Lowest energy at 3/2 flux quanta per cell in a rectangular lattice with plane group pg

A spinless charge in the infinite plane has H = (−i∇ − A)² + V, with

V = 0.2 C₁ + 0.2 C₂ − 0.1 C₃
C₁ = cos x
C₂ = sin x sin y
C₃ = cos x sin 2y

The coordinates are the phases bᵢ·r of the cell's reciprocal basis, so ∇² = ∂x² + 0.75∂y², with energies in units of ħ²b₁²/2m. Reciprocal vectors G = (h, j) have integer entries, and |G|² = h² + 0.75j². Lengths are in units of 1/b₁. The field B = curl A is uniform, and B times the cell's area is 2π × 3/2. Bound the bottom E₀ of the spectrum.

Bounds are rounded outwards (lower ones down, upper ones up) unless marked ≈, and the factors exp(−X/2) and √(1 − exp(−X)) below are rounded up. Percentages come from the printed numbers.

The cell's area is 4π²/√0.75, so B ≈ 0.206748, and without V the Landau levels are (2n + 1)B. Term by term V ≥ −(0.2×1 + 0.2×1 + 0.1×1) = −0.5, and subdividing the cell proves V ≥ v = −0.337. Hence E₀ ≥ B + v ≥ −0.1303. By the diamagnetic inequality, E₀ is also at least its value with no field, which plane waves put above −0.0259. To mix the two, let K = (−i∇ − A)² ≥ B and write H = 0.7K + (0.3K + V). The bracket is at least the bottom of −0.3∇² + V, which plane waves put above −0.0750. So E₀ ≥ 0.7B − 0.0750 ≥ 0.0697, better than either.

Let P project on the lowest Landau level. It turns a wave exp(iG·r) into exp(−X/2) times a unitary, with X = |G|²/2B. These are the waves of V and V²:

wave | G² | sum of coefficients' sizes ≤ | X | exp(−X/2) ≤
C₁ | 1 | 1 | 2.42 | 0.299
C₂ | 1.75 | 1 | 4.23 | 0.121
C₃ | 4 | 1 | 9.67 | 0.008
C₄ = cos 2y | 3 | 1 | 7.26 | 0.027
C₅ = sin 2y | 3 | 1 | 7.26 | 0.027
C₆ = cos 2x | 4 | 1 | 9.67 | 0.008
C₇ = sin 2x sin y | 4.75 | 1 | 11.5 | 0.004
C₈ = sin 2x cos y | 4.75 | 1 | 11.5 | 0.004
C₉ = cos 2x cos 2y | 7 | 1 | 16.9 | 0.001
C₁₀ = cos 2x sin 2y | 7 | 1 | 16.9 | 0.001
C₁₁ = sin 2x cos 3y | 10.75 | 1 | 26.0 | 0.001
C₁₂ = cos 4y | 12 | 1 | 29.0 | 0.001
C₁₃ = cos 2x cos 4y | 16 | 1 | 38.7 | 0.001

So ‖PVP‖ ≤ 0.2×0.299 + 0.2×0.121 + 0.1×0.008 = 0.0848. Each wave leaks out of the level with amplitude √(1 − exp(−X)), so the squared coupling to higher levels is at most (0.2×0.955 + 0.2×0.993 + 0.1×1)² ≤ 0.2398. It's also at most ‖PV²P‖, and
V² = 0.0325 − 0.01 C₄ − 0.02 C₅ + 0.0125 C₆ + 0.04 C₇ − 0.01 C₈ + 0.01 C₉ − 0.02 C₁₀ + 0.01 C₁₁ − 0.0025 C₁₂ − 0.0025 C₁₃
makes that at most 0.0325 + 0.01×0.027 + 0.02×0.027 + 0.0125×0.008 + 0.04×0.004 + 0.01×0.004 + 0.01×0.001 + 0.02×0.001 + 0.01×0.001 + 0.0025×0.001 + 0.0025×0.001 ≤ 0.0337. The two blocks of H are at least B − 0.0848 ≥ 0.12194 and 3B + v ≥ 0.28324. The 2×2 matrix with that diagonal and squared coupling 0.0337 gives E₀ ≥ 0.0020, which is no improvement. From above, the level's Gaussian state damps each wave by exp(−X). Centred at (1, 2/3)π, where C₁ ≈ −1.00, C₂ ≈ 0 and C₃ ≈ 0.87, it gives E₀ ≤ 0.1890.

The unitaries for (1, 0) and (0, 1) commute up to exp(±2πi × 2/3), so they reduce to 3×3 clock and shift matrices, times phases exp(iθ₁) and exp(iθ₂). Now let P keep N levels. At each θ, Ritz's method gives an upper bound. Any E < (2N + 1)B + v is a lower one if no eigenvalue falls below it on subtracting [PV²P − (PVP)²]/[(2N + 1)B + v − E] (Schur). The best state's energy is stationary in θ, so a grid of half-spacing δ misses it by at most ½Σ|V(G)|(|h| + |j|)²δ² ≈ 0.950δ², an allowance that the lower bounds include.

N | (2N + 1)B + v | E₀ ≥ | E₀ ≤ | width/(B − E₀) | allowance for θ | time
1 | 0.28 | 0.0276 | 0.1447 | 141% | 0.0032 | 0.2 s
2 | 0.70 | 0.0965 | 0.1436 | 57% | 0.00036 | 0.8 s
4 | 1.52 | 0.1193 | 0.1314 | 15% | 0.00036 | 0.96 s
8 | 3.18 | 0.1232 | 0.1249 | 2.1% | 0.00036 | 1.1 s
20 | 8.14 | 0.12347 | 0.12383 | 0.43% | 0.00036 | 3.1 s

So 0.12347 ≤ E₀ ≤ 0.12383, and the lattice lowers the energy by between 0.08291 and 0.08328. The table's percentages take B − E₀ as 0.08291. The lowest level's upper bound alone finds 75% of the proved 0.08291. At other fields:

flux quanta | B | E₀ | B − E₀
0 | 0 | [−0.0259, −0.0258] | [0.0258, 0.0259]
1 | 0.13783 | [0.0743, 0.0776] | [0.0602, 0.0636]
3/2 | 0.206748 | [0.12347, 0.12383] | [0.08291, 0.08328]
4 | 0.55133 | [0.4022, 0.4025] | [0.1488, 0.1492]